Is there a gap in a four-state chain with the moves 03 ↔ 11 and 13 ↔ 23?

Each site of an infinite chain has the states |0⟩, |1⟩, |2⟩, |3⟩, and H = Σhᵢ, where hᵢ acts on 2 consecutive sites as P₁ + P₂, with orthogonal projectors on
P₁: |03⟩ − 2|11⟩
P₂: 3|13⟩ − 2|23⟩
Bound Δ, the infimum of the positive spectrum over all finite defects and domain walls between zero-energy states.

All bounds are rounded outwards (lower ones down, upper ones up). The percentage width comes from the printed bounds, as does the percentage after “at least”, which is rounded down.

The moves conserve the count N(1) + N(2) + 2N(3). Up to period 3, the repeating patterns on which no term acts are 0, 2, 3, 01, 02, 12, 001, 002, 012, 021, 022 and 122.

Upper bounds. H maps a finite defect in such patterns only to other shapes and positions of it, and any positive level among these is at least Δ. A search of thousands of defects for low levels gave these examples:
- …000 10 333…, …000 111 333…, …000 31 333…, …000 32 333… and …000 112 333… form a closed class, which stays in place. On it 65H = [[13,−26,0,0,0], [−26,149,−26,0,−30], [0,−26,58,−30,0], [0,0,−30,33,−26], [0,−30,0,−26,72]]. Here there is 1 zero mode, and the next level is at most 0.1554, a root of 325x³ − 1300x² + 1237x − 162.
- …000 303 000…, …000 311 000…, …000 1103 000…, …000 1111 000… and …000 1031 000… form a closed class, which stays in place. On it 5H = [[2,−2,−2,0,0], [−2,5,0,−2,0], [−2,0,5,−2,0], [0,−2,−2,12,−2], [0,0,0,−2,1]]. Here there is 1 zero mode, and the next level is at most 0.1472, a root of 125x³ − 500x² + 465x − 58.
- …000 30310 333… belongs to a closed class of 34 shapes, which stays in place. Here there is 1 zero mode, and the next level is at most 0.08761.

On 3 sites, h₁+h₂ splits the strings on which it acts into connected classes:
003 011 (and 11 more with this spectrum): [[1,−2], [−2,4]]/5, eigenvalues 0, 1
031 103 111: [[1,0,−2], [0,1,−2], [−2,−2,8]]/5, eigenvalues 0, 1/5, 9/5
033 113 123: [[13,−26,0], [−26,97,−30], [0,−30,20]]/65, characteristic polynomial x(65x² − 130x + 29), eigenvalues 0, (65 − 6√65)/65, (65 + 6√65)/65

Lower bounds. Let εₘ be the least nonzero level of m consecutive terms with open ends. Terms more than 1 apart commute, so their products are ≥ 0, and ‖h‖ ≤ 1. Squaring the block and adding its translates, as Knabe did, then gives Δ ≥ (mεₘ − 1)/(m − 1), which no length below makes positive. More flexibly, a semidefinite program makes Σᵢⱼhᵢhⱼ/(m − |i − j|) − γΣhᵢ/m + Y⊗1 − 1⊗Y ≥ 0 on the block, where Y acts on the excited states of m − 1 terms, within each class of strings that they connect. Over all translates Y cancels and only distant products are missing, so H² ≥ γH and Δ ≥ γ.
m | largest matrix | εₘ ≥ | in the class of | unknowns in Y | γ | seconds
2 | 3 | 1/5 | 031 | 2 | fails (≈ −0.60) | 0.02
3 | 5 | 0.1471 | 0303 | 18 | fails (≈ −0.037) | 0.05
4 | 8 | 0.1223 | 03031 | 122 | 0.0596 | 1
5 | 13 | 0.1056 | 030303 | 738 | 0.0596 | 6

What mattered at m = 5. Each version of that inequality is limited by a worst block state (uncertified), whose products at distance 0, 1, … add up to about the best γ, in units of its energy. With Y = 0 it has 14, 30, 22, 25, 9% of its energy on successive terms, whereas Y forces equal shares.
version | % of its energy in the leading parts of h | products by distance | γ
Y = 0 | P₁: 91, P₂: 9 | 1.000, −1.235, 0.167, 0.0001, 0.0001 | none
no products beyond distance 1 | P₁: 100 | 1.000, −1.190 | none
full | P₁: 100 | 1.0000, −1.0694, 0.1291, ≈0, ≈0 | 0.0596

So 0.0596 ≤ Δ ≤ 0.08761, a width of 32% of the upper bound. The level ε₅ exceeds Δ by at least 20%.